Free energy of a mixed-spin Heisenberg cluster of five sites

Quantum spins a, c, d, e of size 1 and b of size 2 have H = ΣJ S·S′ = a·b + b·c + b·d + b·e − 2 (c·d + c·e). With ħ and Boltzmann's constant 1, bound F = −T ln Z at T = 3.

Bounds are rounded outwards (lower ones down, upper ones up), and the gaps between them come from the printed numbers.

There are 3⁴ × 5 = 405 states. With X = S(S + 1) = 2 and 6, the means mₙ of Hⁿ over them are m₁ = 0, m₂ = ΣJ²XX′/3 = (4×2×6 + 2×4×2²)/3 = 80/3 and, with two triangles, bcd and bce, m₃ = (2/3)ΣΠ(JX) − ΣJ³XX′/6 = (2/3)(−2×48) − (−16)/6 = −184/3. Exact integer traces give the next ones as 17792/9, −100024/9, 2006192/9, −17137064/9.

Adding angular momenta, b·(a + c + d + e) ≥ −10 and −2 c·(d + e) ≥ −4, so H ≥ −14. Likewise b·(a + c + d + e) ≤ 8 and −2 c·(d + e) ≤ 6, so H ≤ 14.

Z/405 is the mean over the spectrum of φ(x) = exp(−(1/3)x), whose derivatives alternate in sign. A Gauss, Radau or Lobatto rule replaces the spectrum by a few weighted nodes with the same first K moments. It fixes none, one or both of those two ends as nodes, and the others are the roots of an orthogonal polynomial. By Hermite's remainder it overestimates Z if it has a node at −14, and otherwise underestimates it.
K = 2: Radau gives (20/167) φ(−14) + (147/167) φ(40/21) ≈ 12.736 + 0.467, so F ≥ −25.753.
   Radau gives (147/167) φ(−40/21) + (20/167) φ(14) ≈ 1.661 + 0.001, so F ≤ −19.535.
K = 3: Lobatto gives 0.078921 φ(−14) + 0.86452 φ(46/127) + 0.056554 φ(14) ≈ 8.393 + 0.766 + 0.001, so F ≥ −24.657.
   Gauss, from the roots of 30x² + 69x − 800, gives 0.39131 φ(−6.4405) + 0.6087 φ(4.140) ≈ 3.349 + 0.153, so F ≤ −21.771.
K = 4: Radau, from the roots of 6171x² − 12378x − 113948, gives 0.03989 φ(−14) + 0.5259 φ(−3.410) + 0.4342 φ(5.416) ≈ 4.242 + 1.639 + 0.071, so F ≥ −23.363.
   Radau, from the roots of 9069x² + 47430x − 191228, gives 0.276686 φ(−7.89926) + 0.7008 φ(2.669) + 0.02249 φ(14) ≈ 3.8505 + 0.2879 + 0.0002, so F ≤ −22.272.
K = 5: Lobatto, from the roots of 1383414x² + 893529x − 26873570, gives 0.03101 φ(−14) + 0.4123 φ(−4.742) + 0.5457 φ(4.096) + 0.01102 φ(14) ≈ 3.298 + 2.003 + 0.139 + 0.0001, so F ≥ −23.094.
   Gauss, from the roots of x³ + 4.38457x² − 64.0488x − 55.5886, gives 0.135678 φ(−10.1534) + 0.5823 φ(−0.8297) + 0.2820 φ(6.599) ≈ 4.003 + 0.768 + 0.031, so F ≤ −22.718.
K = 6: Radau, from the roots of x³ − 1.5712x² − 52.103x + 54.385, gives 0.021536 φ(−14) + 0.23572 φ(−6.9924) + 0.5607 φ(1.033) + 0.1820 φ(7.531) ≈ 2.290 + 2.425 + 0.397 + 0.015, so F ≥ −22.916.
   Radau, from the roots of x³ + 7.8298x² − 46.031x − 128.23, gives 0.099430 φ(−10.962) + 0.4992 φ(−2.196) + 0.3959 φ(5.328) + 0.005484 φ(14) ≈ 3.841 + 1.038 + 0.067 + 5×10⁻⁵, so F ≤ −22.807.

Twenty traces took 0.06 s. Gaps are relative to −T ln 405 − F, which is 4.86 at the last row's midpoint, and K = 11 is skipped.
K | F ≥ | F ≤ | gap
6 | −22.916 | −22.807 | 2.2%
7 | −22.890 | −22.862 | 0.58%
8 | −22.8767 | −22.8701 | 0.14%
9 | −22.8754 | −22.8741 | 0.027%
10 | −22.87481 | −22.87457 | 0.0049%
12 | −22.8747494 | −22.8747439 | 0.00011%
13 | −22.87474855 | −22.87474800 | 1.1×10⁻⁵%
For the lower bound at K = 6, the bond-by-bond floor −16 gives −22.965.

The susceptibility has χT = tr M²e^(−H/T)/Z, with M = ΣSᶻ. The same rules bound that trace, on the spectrum weighted by M², and it is divided by the opposite bound on Z. The mean of M² over all states is ΣX/3 = 14/3, that of M²H is (2/9)ΣJXX′ = 64/9, and higher powers of H give 3056/27, 1552/9, 188368/27, −98480/27. With K = 12:
T | F ≥ | F ≤ | χT ≥ | χT ≤
12 | −73.223 | −73.222 | 4.048 | 4.049
6 | −38.464 | −38.463 | 3.443 | 3.444
3 | −22.875 | −22.874 | 2.601 | 2.602
3/2 | −17.106 | −17.103 | 2.097 | 2.105
3/4 | −15.27 | −15.22 | 1.83 | 2.10